A particle in a convex quadrilateral

The vertices are A(1, 0), B(3, 1), C(1, 2) and D(0, 1). Bound the lowest eigenvalue λ of the continuum −∇² with hard walls.

Bounds are rounded outwards (lower ones down, upper ones up), and mean energies are rounded up. Gaps and errors come from the printed bounds.

Each side has a linear function d that vanishes on it, and a point's distance from it is d/|∇d|.

side | function | length | value at (1, 1) | length/distance
AB | d₁ = 2y + 1 − x | √5 | 2 | 5/2
BC | d₂ = 5 − x − 2y | √5 | 2 | 5/2
CD | d₃ = x + 1 − y | √2 | 1 | 2
DA | d₄ = x + y − 1 | √2 | 1 | 2

The area is S = 3, the perimeter P = 7.3006, and the last column adds up to Q = 9.0000. As 3d₁ + d₂ + 4d₃ = 12, the inradius is R ≤ 12/(3√5 + √5 + 4√2) ≤ 0.8219. With j = 2.4048255… the first zero of J₀, the classical inequalities for convex regions give:

name | inequality | bound
Hersch | λ ≥ (π/2R)² | 3.652
Makai | λ ≥ (πP/4S)² | 3.653
Faber–Krahn | λ ≥ πj²/S | 6.056
Pólya–Szegő | λ ≤ j²Q/2S | 8.675
Pólya | λ ≤ (πP/2S)² | 14.62

Next, |∇ψ|² = (1/2)(∂xψ − ∂yψ)² + (1/2)(∂xψ + ∂yψ)². The longest chords in these directions are (4/3)×(1, −1) (between C and (7/3, 2/3)) and (4/3)×(1, 1) (between A and (7/3, 4/3)). On a chord t×v, the squared derivative along v costs at least π²/t², so λ ≥ π²(9/32 + 9/32) ≥ 5.551.

Barta's bound is the infimum of −∇²φ/φ for a positive φ. With φ = d₁^0.8 d₂^0.8 d₃^0.7 d₄^0.7 that ratio is

0.8/d₁² + 0.8/d₂² + 0.42/d₃² + 0.42/d₄² + 3.84/(d₁d₂) + 3.36/(d₁d₃) − 1.12/(d₁d₄) − 1.12/(d₂d₃) + 3.36/(d₂d₄).

Exact Bernstein coefficients on 20 triangles show it to be at least 4.32. At (1.2, 1), where d = (1.8, 1.8, 1.2, 1.2), it is 4.336. This bound is below Faber–Krahn's.

Crouzeix–Raviart elements prove λ₂ ≥ 15.1, so Temple's bound is mean − variance/(15.1 − mean). The trial states are d₁d₂d₃d₄ times a polynomial. The mean energy and variance below belong to the polynomial that is best for Temple, and Rayleigh's upper bound has its own.

degree | terms | mean | variance | Temple | Rayleigh | gap/Rayleigh | time
0 | 1 | 7.962 | 31.24 | 3.585 | 7.962 | 55% | 6 ms
1 | 3 | 7.099 | 2.95 | 6.730 | 7.098 | 5.2% | 7 ms
2 | 6 | 7.110 | 2.01 | 6.858 | 7.051 | 2.7% | 10 ms
4 | 15 | 7.147 | 1.366 | 6.975 | 7.022 | 0.67% | 20 ms
6 | 28 | 7.0802 | 0.684 | 6.994 | 7.021 | 0.38% | 30 ms
8 | 45 | 7.044 | 0.32 | 7.004 | 7.019925 | 0.23% | 40 ms

Lehmann–Goerisch with 356 quintic finite-element functions gives 7.019845 ≤ λ ≤ 7.019847. Measured from the latter, Temple's error at degree 8 is about 200 times Rayleigh's. At C, with 108.4°, ψ grows as r^1.66, but these polynomials as r².